Temple and Schur bounds for Mn₅ as a cubane with a dangling site

Sites 1, 2, 3, 5 are Mn⁴⁺ (s = 3/2); site 4 is Mn³⁺ (s = 2). H = Σ J Sᵢ·Sⱼ over 7 bonds (model values, cm⁻¹):
J = 50 on 3–4
J = 40 on 1–4, 2–4, 4–5
J = 30 on 1–2, 2–3
J = 25 on 1–3
Bound E(S), the lowest energy of total spin S, and find the ground state's spin.

Bounds are rounded outwards (lower ones down, upper ones up), and the squared elements w and the terms of Schur's sum are rounded up. Errors and differences come from the printed numbers.

With S(…) summing spins, H is H₀ = 25 S₁·S₃ + 30 S(1,3)·S₂ + 40 S(1,2,3,5)·S₄ plus V = 10 S₃·S₄. If S(1,3), S(1,2,3) and S(1,2,3,5) have spins a, b and c, H₀ has Kambe's levels ε = −2.5 a(a+1) + 15 b(b+1) − 20 c(c+1) + 20 S(S+1) − 270. Also 10 S₃·S₄ ≥ −10×(3/2)×(2 + 1) = −45.

By Weyl, a sector's nth level is at least its nth ε − 45; ρ is this bound for n = 2. Its first Kambe state has ⟨H⟩ = η ≥ E, where each bond of V adds J × projection factors × the dot product of the groups it joins. V's squared elements w to other states follow from 6j symbols, and only nonzero ones are listed. Temple gives E ≥ η − Σw/(ρ − η) if η < ρ. The Schur complement gives E ≥ L if L < ρ and Σ w/(ε − 45 − L) ≤ η − L.

S = 2, 40 multiplets: (a, b, c) = (3, 5/2, 4) at ε = −448.75, (2, 5/2, 4) at −433.75, (1, 5/2, 4) at −423.75, (3, 3/2, 3) at −363.75, …
  η = −448.75 + 10×(17/56)×(−10) = −13415/28, between −479.108 and −479.107, and ρ = −478.75.
  To (2, 5/2, 4) at −433.75: w = 10²×40/49 < 81.64
  To (3, 3/2, 3) at −363.75: w = 10²×18/35 < 51.43
  To (2, 3/2, 3) at −348.75: w = 10²×18/25 = 72
  To (3, 7/2, 4) at −343.75: w = 10²×675/3136 < 21.53
  To (2, 7/2, 4) at −328.75: w = 10²×9/3136 < 0.287
  To (3, 5/2, 3) at −288.75: w = 10²×7803/27440 < 28.44
  To (2, 5/2, 3) at −273.75: w = 10²×216/8575 < 2.519
  To (3, 7/2, 3) at −183.75: w = 10²×45/21952 < 0.205
  To (2, 7/2, 3) at −168.75: w = 10²×3/109760 < 0.002734
  Temple: E ≥ −479.108 − 258.053734/0.357 ≥ −1201.95, worse than Weyl's −493.75.
  Schur: L = −488.94 works, as 81.64/10.19 + 51.43/80.19 + 72/95.19 + 21.53/100.19 + 0.287/115.19 + 28.44/155.19 + 2.519/170.19 + 0.205/260.19 + 0.002734/275.19 ≤ 8.012 + 0.642 + 0.757 + 0.215 + 0.003 + 0.184 + 0.015 + 0.001 + 0.001 = 9.83 ≤ 9.832.

S = 1, 30 multiplets: (a, b, c) = (3, 3/2, 3) at ε = −443.75, (2, 3/2, 3) at −428.75, (1, 3/2, 3) at −418.75, (0, 3/2, 3) at −413.75, …
  η = −443.75 + 10×(2/5)×(−8) = −475.75, and ρ = −473.75.
  To (2, 3/2, 3) at −428.75: w = 10²×112/125 = 89.6
  To (3, 5/2, 3) at −368.75: w = 10²×32/75 < 42.67
  To (2, 1/2, 2) at −353.75: w = 10²×49/100 = 49
  To (2, 5/2, 3) at −353.75: w = 10²×4/375 < 1.067
  To (3, 3/2, 2) at −323.75: w = 10²×56/125 = 44.8
  To (2, 3/2, 2) at −308.75: w = 10²×49/1250 = 3.92
  To (3, 5/2, 2) at −248.75: w = 10²×2/375 < 0.5334
  To (2, 5/2, 2) at −233.75: w = 10²×1/7500 < 0.01334
  Temple: E ≥ −475.75 − 231.60374/2 ≥ −591.56, worse than Weyl's −488.75.
  Schur: L = −485.19 works, as 89.6/11.44 + 42.67/71.44 + 49/86.44 + 1.067/86.44 + 44.8/116.44 + 3.92/131.44 + 0.5334/191.44 + 0.01334/206.44 ≤ 7.833 + 0.598 + 0.567 + 0.013 + 0.385 + 0.03 + 0.003 + 0.001 = 9.43 ≤ 9.44.

Diagonalization certifies −483.4265 ≤ E(2) ≤ −483.4264. Errors from that upper end, relative to η − E ≈ −479.107 + 483.4264 = 4.3194, with Schur and Ritz keeping the lowest Kambe states exactly:
  Weyl: ≥ −493.75 (239%)
  Temple: ≥ −1201.95 (16635%)
  1 state: ≥ −488.94 (128%), ≤ −479.107 (100%)
  2 states: ≥ −484.67 (29%), ≤ −481.96 (34%)
  3 states: ≥ −483.78 (8.2%), ≤ −482.31 (26%)
  5 states: ≥ −483.499 (1.7%), ≤ −483.06 (8.5%)
  9 states: ≥ −483.451 (0.57%), ≤ −483.22 (4.8%)
  16 states: ≥ −483.4268 (<0.01%), ≤ −483.4240 (0.056%)
Second-order perturbation theory, −479.107 − 81.64/15 − 51.43/85 − 72/100 − 21.53/105 − 0.287/120 − 28.44/160 − 2.519/175 − 0.205/265 − 0.002734/280 ≈ −486.28, is too low by 66% of η − E.

For other spins Weyl gives E(3) ≥ −468.75 from (3, 7/2, 5), E(0) ≥ −438.75 from (2, 1/2, 2), E(4) ≥ −413.75 from (3, 9/2, 6), and no less for the rest. That leaves S = 1 and 2 open. With every sector diagonalized, E(2) ≤ −483.4264 and any other spin has E ≥ −479.764, so 2 is lowest, by at least 3.6624 cm⁻¹.